Ground state of a quantum graph with two independent loops and eight Dirichlet ends

The wires are AB, AC, AD, BD, CE, CF, FG, FH, FI, GI, BO, DO, EO, EO, GO, HO, HO, IO of length 1. On each, the Hamiltonian is −d²/dx². At an end marked O, ψ = 0. At the vertices A to I, ψ is continuous and its outgoing slopes add up to zero. Bound the lowest level λ₁.

Bounds are rounded outwards (lower ones down, upper ones up), and the tabulated energies are rounded up. Gaps come from the printed bounds.

The total length is 18, and every point has two routes to O that share no wire, so rearrangement onto an interval gives λ₁ ≥ π²/324 ≥ 0.0304.

The torsion function w solves −w″ = 1. Its vertex values, named after the vertices, obey Σ(own − neighbour's)/ℓ = Σℓ/2, summed over a vertex's wires, of lengths ℓ:

6A − 2B − 2C − 2D = 3
−2A + 6B − 2D = 3
−2A + 6C − 2E − 2F = 3
−2A − 2B + 6D = 3
−2C + 6E = 3
−C + 4F − G − H − I = 2
−2F + 6G − 2I = 3
−2F + 6H = 3
−2F − 2G + 6I = 3

So (A, B, C, D, E, F, G, H, I) = (249, 189, 240, 189, 123, 219, 174, 116, 174)/86.

wire | ℓ | w, with x from the first end | maximum | ∫w | ∫w²
AB | 1 | 249/86 − 17x/86 − x²/2 | 2.895 at A | 2.630 | 6.958
AC | 1 | 249/86 + 17x/43 − x²/2 | 2.973 at x = 17/43 | 2.926 | 8.566
AD | 1 | 249/86 − 17x/86 − x²/2 | 2.895 at A | 2.630 | 6.958
BD | 1 | 189/86 + x/2 − x²/2 | 2.323 at x = 1/2 | 2.281 | 5.204
CE | 1 | 120/43 − 37x/43 − x²/2 | 120/43 at C | 2.194 | 4.968
CF | 1 | 120/43 + 11x/43 − x²/2 | 2.823 at x = 11/43 | 2.752 | 7.580
FG | 1 | 219/86 − x/43 − x²/2 | 2.547 at F | 2.368 | 5.633
FH | 1 | 219/86 − 30x/43 − x²/2 | 2.547 at F | 2.031 | 4.246
FI | 1 | 219/86 − x/43 − x²/2 | 2.547 at F | 2.368 | 5.633
GI | 1 | 87/43 + x/2 − x²/2 | 2.148 at x = 1/2 | 2.107 | 4.439
BO | 1 | 189/86 − 73x/43 − x²/2 | 2.198 at B | 1.182 | 1.801
DO | 1 | 189/86 − 73x/43 − x²/2 | 2.198 at D | 1.182 | 1.801
EO | 1 | 123/86 − 40x/43 − x²/2 | 1.430 at E | 0.798 | 0.809
EO | 1 | 123/86 − 40x/43 − x²/2 | 1.430 at E | 0.798 | 0.809
GO | 1 | 87/43 − 131x/86 − x²/2 | 87/43 at G | 1.095 | 1.541
HO | 1 | 58/43 − 73x/86 − x²/2 | 58/43 at H | 0.758 | 0.727
HO | 1 | 58/43 − 73x/86 − x²/2 | 58/43 at H | 0.758 | 0.727
IO | 1 | 87/43 − 131x/86 − x²/2 | 87/43 at I | 1.095 | 1.541

For a positive function, the least value of −w″/w is a lower bound (Barta), so λ₁ ≥ 1/max w ≥ 0.3363. As a trial state, w gives λ₁ ≤ ∫w/∫w² ≈ 31.95/69.94, at most 0.4569.

A bound on λ₂ comes from the trace of the Green function. Between vertices it is the inverse R of the conductance matrix, and 344R has the lower triangle

A: 220
B: 110 184
C: 96 48 192
D: 110 98 48 184
E: 32 16 64 16 136
F: 36 18 72 18 24 156
G: 18 9 36 9 12 78 168
H: 12 6 24 6 8 52 26 132
I: 18 9 36 9 12 78 82 26 168

Setting ψ = 0 at all vertices lowers no level, and reduces Σ1/λₙ by T = Σℓ(Rᵤᵤ + Rᵤᵥ + Rᵥᵥ)/3 = (514 + 508 + 514 + 466 + 392 + 420 + 402 + 340 + 402 + 418 + 184 + 184 + 136 + 136 + 168 + 132 + 132 + 168)/1032 = 234/43. It leaves the lowest levels π² and π². So 1/λ₁ ≤ T + 1/π², or λ₁ ≥ 0.1804, and 1/λ₂ ≤ T + 2/π² − 1/0.4569, or λ₂ ≥ 0.289. That fails to clear 0.4569.

Grounding one more vertex (ψ = 0 there) gives a lowest level of at most λ₂. The new torsion function peaks at 2.096 for A, 2.406 for B, 13/8 for C, 2.406 for D, 2.561 for E, 2.312 for F, 2.695 for G, 2.810 for H and 2.695 for I. With C grounded it has A = 3/2, B = 3/2, D = 3/2, E = 1/2, F = 3/2, G = 3/2, H = 1, I = 3/2 and peaks on AB, on AD, on BD, on FG, on FI and on GI, so Barta gives λ₂ ≥ 0.615.

With more digits, the energy of w is 31.9535/69.9434 ≈ 0.456848, and its variance is 18/69.9434 − 0.456848² ≈ 0.048641. Temple's bound is 0.456848 − 0.048641/(0.615 − 0.456848), so λ₁ ≥ 0.1492, no better than Barta's 0.3363. Each further step solves −v″ = w and replaces w by v. The table gives its energy and variance, and Temple's bound both with λ₂ ≥ 0.615 and with λ₂ ≥ 0.727, which an exact count of levels proves.

step | upper | variance | lower, with 0.615 | with 0.727 | smaller gap/upper | time so far
1 | 0.45685 | 0.048641 | 0.1492 | 0.2767 | 39% | <1 ms
2 | 0.4460 | 0.00080 | 0.4412 | 0.4431 | 0.65% | 3 ms
3 | 0.44501 | 0.000145 | 0.44415 | 0.44449 | 0.12% | 5 ms
4 | 0.444701 | 5.1×10⁻⁵ | 0.44440 | 0.44452 | 0.041% | 7 ms